4 bosons with Coulomb, linear and harmonic forces in 2D

In the 2D continuum (ħ = 1), 4 bosons have H = Σ pᵢ²/2 + Σ (−1/rᵢⱼ + rᵢⱼ + rᵢⱼ²), with 6 pairs. Bound the lowest energy E at zero total momentum.

Final and intermediate bounds are rounded outwards (lower ones down, upper ones up), with their coefficients rounded in the safe direction. Gaps come from the printed numbers.

1. Hall and Post's identity. At zero total momentum Σ pᵢ² = Σ (pᵢ − pⱼ)²/4, so H is 1/2 of a sum over pairs of h = −∇² − 2/r + 2r + 2r².

2. A Coulomb envelope. Positive powers of r are convex in 1/r, so they lie above their tangents, and −∇² − g/r ≥ −g²/(2ℓ + 1)² at angular momentum ℓ.
Touching at r = 0.2, h ≥ −∇² + 1.04 − 2.112/r ≥ 1.04 − 2.112²/1 ≥ −3.421.
So E ≥ 3(−3.421) ≥ −10.27.

3. Local energies. If φu > 0 and Q = r(h − ε)(φu)/φ ≥ 0, then h ≥ ε at that angular momentum, by Barta's inequality. The polynomial u is the series solution of Q = 0, cut off and rounded down.
ε = −2.69, φ = exp(−2.3r − 0.35r²): Q = −ru″ − (1 − 4.6r − 1.4r²)u′ + (0.3 − 1.2r − 1.22r² + 1.51r³)u.
Then u = 1 + 0.3r gives Q ≥ 0.27r − 1.16r² + 1.14r³ + 0.453r⁴ ≥ r(r − 0.41)²(1.51 + 0.453r), term by term.
ε = −2.61, φ = exp(−2.9r − 0.35r²): Q = −ru″ − (1 − 5.8r − 1.4r²)u′ + (0.9 − 4.4r − 2.06r² + 1.51r³)u.
Then u = 1 + 0.9r + 0.407r² gives Q ≥ 0.002r + 0.3275r² − 0.9952r³ + 0.5205r⁴ + 0.6145r⁵ ≥ r²(r − 0.51)²(1.14 + 0.6145r), term by term.
The first polynomial gives E ≥ 3(−2.69) = −8.07, and the last E ≥ 3(−2.61) = −7.83.

4. A trial state. With all 4 in exp(−r²/2), the relative motion has the oscillator energy 3, half of it kinetic, and Σ⟨1/rᵢⱼ⟩ = 6·√(π/2) ≥ 7.5198, Σ⟨rᵢⱼ⟩ = 6·√(π/2) ≤ 7.5199 and Σ⟨rᵢⱼ²⟩ = 6·2 = 12.

5. The upper bound. Stretching that state by t gives ⟨H⟩ ≤ 3/(2t²) − 7.5198/t + 7.5199t + 12t². At t = 0.33, E ≤ −5.22.

Result: −7.83 ≤ E ≤ −5.22. Relative to the trial state's kinetic energy, (3/2)/0.33² ≈ 13.8, the gaps are 36.6% (Coulomb envelope), 20.7% (first polynomial) and 18.9% (last polynomial). The pair's numerical solution, which guided each ε, would give −7.71 (uncertified).

Second case. 4 bosons have H = Σ pᵢ²/2 + Σ (−2/rᵢⱼ + rᵢⱼ + rᵢⱼ²/4), with 6 pairs.

1. Hall and Post's identity. At zero total momentum Σ pᵢ² = Σ (pᵢ − pⱼ)²/4, so H is 1/2 of a sum over pairs of h = −∇² − 4/r + 2r + r²/2.

2. A Coulomb envelope.
Touching at r = 0.1, h ≥ −∇² + 0.415 − 4.021/r ≥ 0.415 − 4.021²/1 ≥ −15.754.
So E ≥ 3(−15.754) ≥ −47.27.

3. Local energies.
ε = −16.3, φ = exp(−4.3r − 0.17r²): Q = −ru″ − (1 − 8.6r − 0.68r²)u′ + (0.3 − 1.51r − 0.924r² + 0.3844r³)u.
Then u = 1 + 0.3r gives Q ≥ 1.16r − 1.18r² + 0.107r³ + 0.115r⁴ ≥ r(r − 1.57)²(0.4681 + 0.115r), term by term.
ε = −15.50, φ = exp(−4.3r − 0.17r²): Q = −ru″ − (1 − 8.6r − 0.68r²)u′ + (0.3 − 2.31r − 0.924r² + 0.3844r³)u.
Then u = 1 + 0.3r + 0.09r² gives Q ≥ 0.162r² + 0.0217r³ + 0.0321r⁴ + 0.0345r⁵ ≥ 0.
The first polynomial gives E ≥ 3(−16.3) = −48.9, and the last E ≥ 3(−15.50) = −46.5.

4. A trial state. As in the last case.

5. The upper bound. Stretching that state by t gives ⟨H⟩ ≤ 3/(2t²) − 15.039/t + 7.5199t + 3t². At t = 0.195, E ≤ −36.09.

Result: −46.5 ≤ E ≤ −36.09. Relative to the trial state's kinetic energy, (3/2)/0.195² ≈ 39.4, the gaps are 28.4% (Coulomb envelope), 32.5% (first polynomial) and 26.4% (last polynomial). The pair's numerical solution would give −46.38 (uncertified).

Third case. 4 bosons have H = Σ pᵢ²/2 + Σ (1/rᵢⱼ + 2rᵢⱼ + rᵢⱼ²/2), with 6 pairs.

1. Hall and Post's identity. At zero total momentum Σ pᵢ² = Σ (pᵢ − pⱼ)²/4, so H is 1/2 of a sum over pairs of h = −∇² + 2/r + 4r + r².

2. A Coulomb envelope.
Touching at r = 0.7, h ≥ −∇² + 7.07 − 0.646/r ≥ 7.07 − 0.646²/1 ≥ 6.6526.
So E ≥ 3·6.6526 ≥ 19.957.

3. Local energies.
ε = 8.2, φ = exp(−0.83r − 0.4r²): Q = −ru″ − (1 − 1.66r − 1.6r²)u′ + (2.83 − 7.2889r + 2.672r² + 0.36r³)u.
Then u = 1 + 2.8r gives Q ≥ 0.03 + 5.28r − 13.3r² + 7.84r³ + r⁴ ≥ r(r − 0.75)²(9.34 + r), term by term.
ε = 8.58, φ = exp(−1.5r − 0.4r²): Q = −ru″ − (1 − 3r − 1.6r²)u′ + (3.5 − 9.23r + 1.6r² + 0.36r³)u.
Then u = 1 + 3.5r + 3.38r² gives Q ≥ 7.005r² − 14.43r³ + 6.668r⁴ + 1.216r⁵ ≥ r²(r − 0.88)²(8.80 + 1.216r), term by term.
ε = 8.73, φ = exp(−2r − 0.4r²): Q = −ru″ − (1 − 4r − 1.6r²)u′ + (4 − 11.13r + 0.8r² + 0.36r³)u.
Then u = 1 + 4r + 5.21r² + 2.8r³ gives Q ≥ 0.03r + 7.044r³ − 12.12r⁴ + 4.115r⁵ + 1.008r⁶ ≥ r³(r − 1.060)²(6.2519 + 1.008r), term by term.
ε = 8.76, φ = exp(−2.3r − 0.4r²): Q = −ru″ − (1 − 4.6r − 1.6r²)u′ + (4.3 − 12.45r + 0.32r² + 0.36r³)u.
Then u = 1 + 4.3r + 6.45r² + 4.52r³ + 1.49r⁴ gives Q ≥ 0.02r + 0.06r² + 0.0455r³ + 2.857r⁴ − 5.247r⁵ + 2.104r⁶ + 0.5364r⁷ ≥ r⁴(r − 0.93)²(3.10 + 0.5364r), term by term.
The first polynomial gives E ≥ 3·8.2 = 24.6, and the last E ≥ 3·8.76 = 26.28.

4. A trial state. With all 4 in exp(−r²/2), the relative motion has the oscillator energy 3, half of it kinetic, and Σ⟨1/rᵢⱼ⟩ = 6·√(π/2) ≤ 7.5199, Σ⟨rᵢⱼ⟩ = 6·√(π/2) ≤ 7.5199 and Σ⟨rᵢⱼ²⟩ = 6·2 = 12.

5. The upper bound. Stretching that state by t gives ⟨H⟩ ≤ 3/(2t²) + 7.5199/t + 15.040t + 6t². At t = 0.71, E ≤ 27.271.

Result: 26.28 ≤ E ≤ 27.271. Relative to the trial state's kinetic energy, (3/2)/0.71² ≈ 2.98, the gaps are 245% (Coulomb envelope), 89.6% (first polynomial) and 33.3% (last polynomial). The pair's numerical solution would give 26.429 (uncertified).